Staging in an intercalation compound, with V₃, V₄, V₅, V₆ and μ

Each gallery of an infinite layered host is empty or full, n = 0 or 1, and full galleries must be at least 3 apart. The energy is the sum over i of w = V₃nᵢ₋₃nᵢ + V₄nᵢ₋₄nᵢ + V₅nᵢ₋₅nᵢ + V₆nᵢ₋₆nᵢ − μnᵢ. Bound the least energy per gallery, E₀, over all sequences, for (V₃, V₄, V₅, V₆, μ) = (−4, −3, 4, −4, 9), (4, 4, −1, −2, 4) and (−1, −2, −2, 2, 2).

A sequence is a walk v → v′ on 13 states, the last six symbols, and w(x) is the cost of appending x, with × if that is forbidden. For any function u, u(v′) − u(v) telescopes, so E₀ ≥ min [w + u(v′) − u(v)] over all steps. Any cycle's mean cost is an upper bound, and the best u reaches the minimum mean cycle.

For (−4, −3, 4, −4, 9), no step is cheaper than appending 1 to 100100, so E₀ ≥ −4 − 4 − 9 = −17. Howard's policy iteration chooses one step p from each state, at first the cheapest. It keeps the best cycle, reroutes the states that miss it, and solves u(v) = w − (cycle mean) + u(v′) along p. The next round takes the steps of least w + u(v′). The table gives each round's p, after rerouting, and its u.

v | w(0) | w(1) | p₁ | u₁ | p₂ | u₂
000000 | 0 | −9 | 1 | 2/3 | 1 | 2/3
000001 | 0 | × | 0 | 4 | 0 | 4
000010 | 0 | × | 0 | −5/3 | 0 | −5/3
000100 | 0 | −13 | 1 | −22/3 | 1 | −22/3
001000 | 0 | −12 | 1 | −7/3 | 1 | −7/3
001001 | 0 | × | 0 | 0 | 0 | 0
010000 | 0 | −5 | 1 | 14/3 | 0 | 7/3
010001 | 0 | × | 0 | 4 | 0 | 4
010010 | 0 | × | 0 | −17/3 | 0 | −17/3
100000 | 0 | −13 | 1 | −10/3 | 1 | −10/3
100001 | 0 | × | 0 | 4 | 0 | 4
100010 | 0 | × | 0 | −5/3 | 0 | −5/3
100100 | 0 | −17 | 1 | −34/3 | 1 | −34/3

Gaps are relative to the full range of the energy per gallery, from the minimum to the maximum mean cycle, 17/3.
Round 1: repeating (001) gives E₀ ≤ −17/3. The worst step, 010000 → 100000, gives E₀ ≥ −10/3 − 14/3 = −8, a gap of 41%.
Round 2: repeating (001) gives E₀ ≤ −17/3. Take u = u₂. Then no excess Δ = w + u(v′) − u(v) + 17/3 is negative:

v | u | Δ(0) | Δ(1)
000000 | 2/3 | 17/3 | 0
000001 | 4 | 0 | ×
000010 | −5/3 | 0 | ×
000100 | −22/3 | 32/3 | 0
001000 | −7/3 | 31/3 | 0
001001 | 0 | 0 | ×
010000 | 7/3 | 0 | 7/3
010001 | 4 | 0 | ×
010010 | −17/3 | 0 | ×
100000 | −10/3 | 29/3 | 0
100001 | 4 | 0 | ×
100010 | −5/3 | 0 | ×
100100 | −34/3 | 44/3 | 0

Δ vanishes along 001001 → 010010 → 100100 → 001001, which repeats (001), which is stage 3, so E₀ = (V₃ + V₆ − μ)/3 = −17/3. No other cycle ties. A cheapest fault, …(001) 0001001 (001)…, pays 44/3 on 100100 → 001000. Now vary V₆ alone. As E₀ is concave, certificates at the crossings and limits (not shown) prove the whole table.

a ground state | E₀ | range
(001) | (V₆ − 13)/3 | V₆ ≤ 16/7
(0001001) | −25/7 | V₆ ≥ 16/7

For (4, 4, −1, −2, 4), no step is cheaper than appending 1 to 100000, so E₀ ≥ −2 − 4 = −6.

v | w(0) | w(1) | p₁ | u₁
000000 | 0 | −4 | 1 | −2
000001 | 0 | × | 0 | 1
000010 | 0 | × | 0 | 0
000100 | 0 | 0 | 0 | −1
001000 | 0 | 0 | 0 | −2
001001 | 0 | × | 0 | 1
010000 | 0 | −5 | 1 | −3
010001 | 0 | × | 0 | 1
010010 | 0 | × | 0 | 0
100000 | 0 | −6 | 1 | −4
100001 | 0 | × | 0 | 1
100010 | 0 | × | 0 | 0
100100 | 0 | −2 | 0 | −1

Round 1: repeating (00010) gives E₀ ≤ −1. Take u = u₁. Then no excess Δ = w + u(v′) − u(v) + 1 is negative:

v | u | Δ(0) | Δ(1)
000000 | −2 | 1 | 0
000001 | 1 | 0 | ×
000010 | 0 | 0 | ×
000100 | −1 | 0 | 3
001000 | −2 | 0 | 4
001001 | 1 | 0 | ×
010000 | −3 | 0 | 0
010001 | 1 | 0 | ×
010010 | 0 | 0 | ×
100000 | −4 | 3 | 0
100001 | 1 | 0 | ×
100010 | 0 | 0 | ×
100100 | −1 | 0 | 1

Δ vanishes along 100001 → 000010 → 000100 → 001000 → 010000 → 100001, which repeats (00001), which is stage 5, so E₀ = (V₅ − μ)/5 = −1. Other cycles, such as (000001), have no excess either. In all, 8 steps on 7 states lie on such cycles. The largest eigenvalue of their adjacency matrix is the root 1.1347 of x⁶ − x − 1, whose logarithm, 0.126, is the residual entropy per gallery. Now vary μ alone.

a ground state | E₀ | range
(0) | 0 | μ ≤ −2
(000001) | (−2 − μ)/6 | −2 ≤ μ ≤ 4
(00001) | (−1 − μ)/5 | 4 ≤ μ ≤ 13/2
(001) | (2 − μ)/3 | μ ≥ 13/2

For (−1, −2, −2, 2, 2), no step is cheaper than appending 1 to 001000, so E₀ ≥ −2 − 2 = −4.

v | w(0) | w(1) | p₁ | u₁ | p₂ | u₂
000000 | 0 | −2 | 1 | −11/3 | 1 | 1
000001 | 0 | × | 0 | −2 | 0 | 2
000010 | 0 | × | 0 | −7/3 | 0 | 1
000100 | 0 | −3 | 1 | −8/3 | 0 | 0
001000 | 0 | −4 | 1 | −17/3 | 1 | −1
001001 | 0 | × | 0 | 0 | 0 | 2
010000 | 0 | −4 | 1 | −17/3 | 1 | −1
010001 | 0 | × | 0 | −2 | 0 | 2
010010 | 0 | × | 0 | −1/3 | 0 | 1
100000 | 0 | 0 | 0 | −10/3 | 0 | 2
100001 | 0 | × | 0 | −2 | 0 | 2
100010 | 0 | × | 0 | −7/3 | 0 | 1
100100 | 0 | −1 | 1 | −2/3 | 0 | 0

Gaps are relative to the full range, 1.
Round 1: repeating (001) gives E₀ ≤ −1/3. The worst step, 100100 → 001000, gives E₀ ≥ −17/3 + 2/3 = −5, a gap of 467%.
Round 2: repeating (0100) gives E₀ ≤ −1. Take u = u₂. Then no excess Δ = w + u(v′) − u(v) + 1 is negative:

v | u | Δ(0) | Δ(1)
000000 | 1 | 1 | 0
000001 | 2 | 0 | ×
000010 | 1 | 0 | ×
000100 | 0 | 0 | 0
001000 | −1 | 1 | 0
001001 | 2 | 0 | ×
010000 | −1 | 4 | 0
010001 | 2 | 0 | ×
010010 | 1 | 0 | ×
100000 | 2 | 0 | 1
100001 | 2 | 0 | ×
100010 | 1 | 0 | ×
100100 | 0 | 0 | 2

Δ vanishes along 010001 → 100010 → 000100 → 001000 → 010001, which repeats (0001), which is stage 4, so E₀ = (V₄ − μ)/4 = −1. Other cycles, such as (0001001), have no excess either. In all, 8 steps on 7 states lie on such cycles. The largest eigenvalue of their adjacency matrix is the root 1.1382 of x⁷ − x³ − 1, whose logarithm, 0.129, is the residual entropy per gallery. Now vary μ alone.

a ground state | E₀ | range
(0) | 0 | μ ≤ −2
(0001) | (−2 − μ)/4 | −2 ≤ μ ≤ 2
(0001001) | (−3 − 2μ)/7 | 2 ≤ μ ≤ 16
(001) | (1 − μ)/3 | μ ≥ 16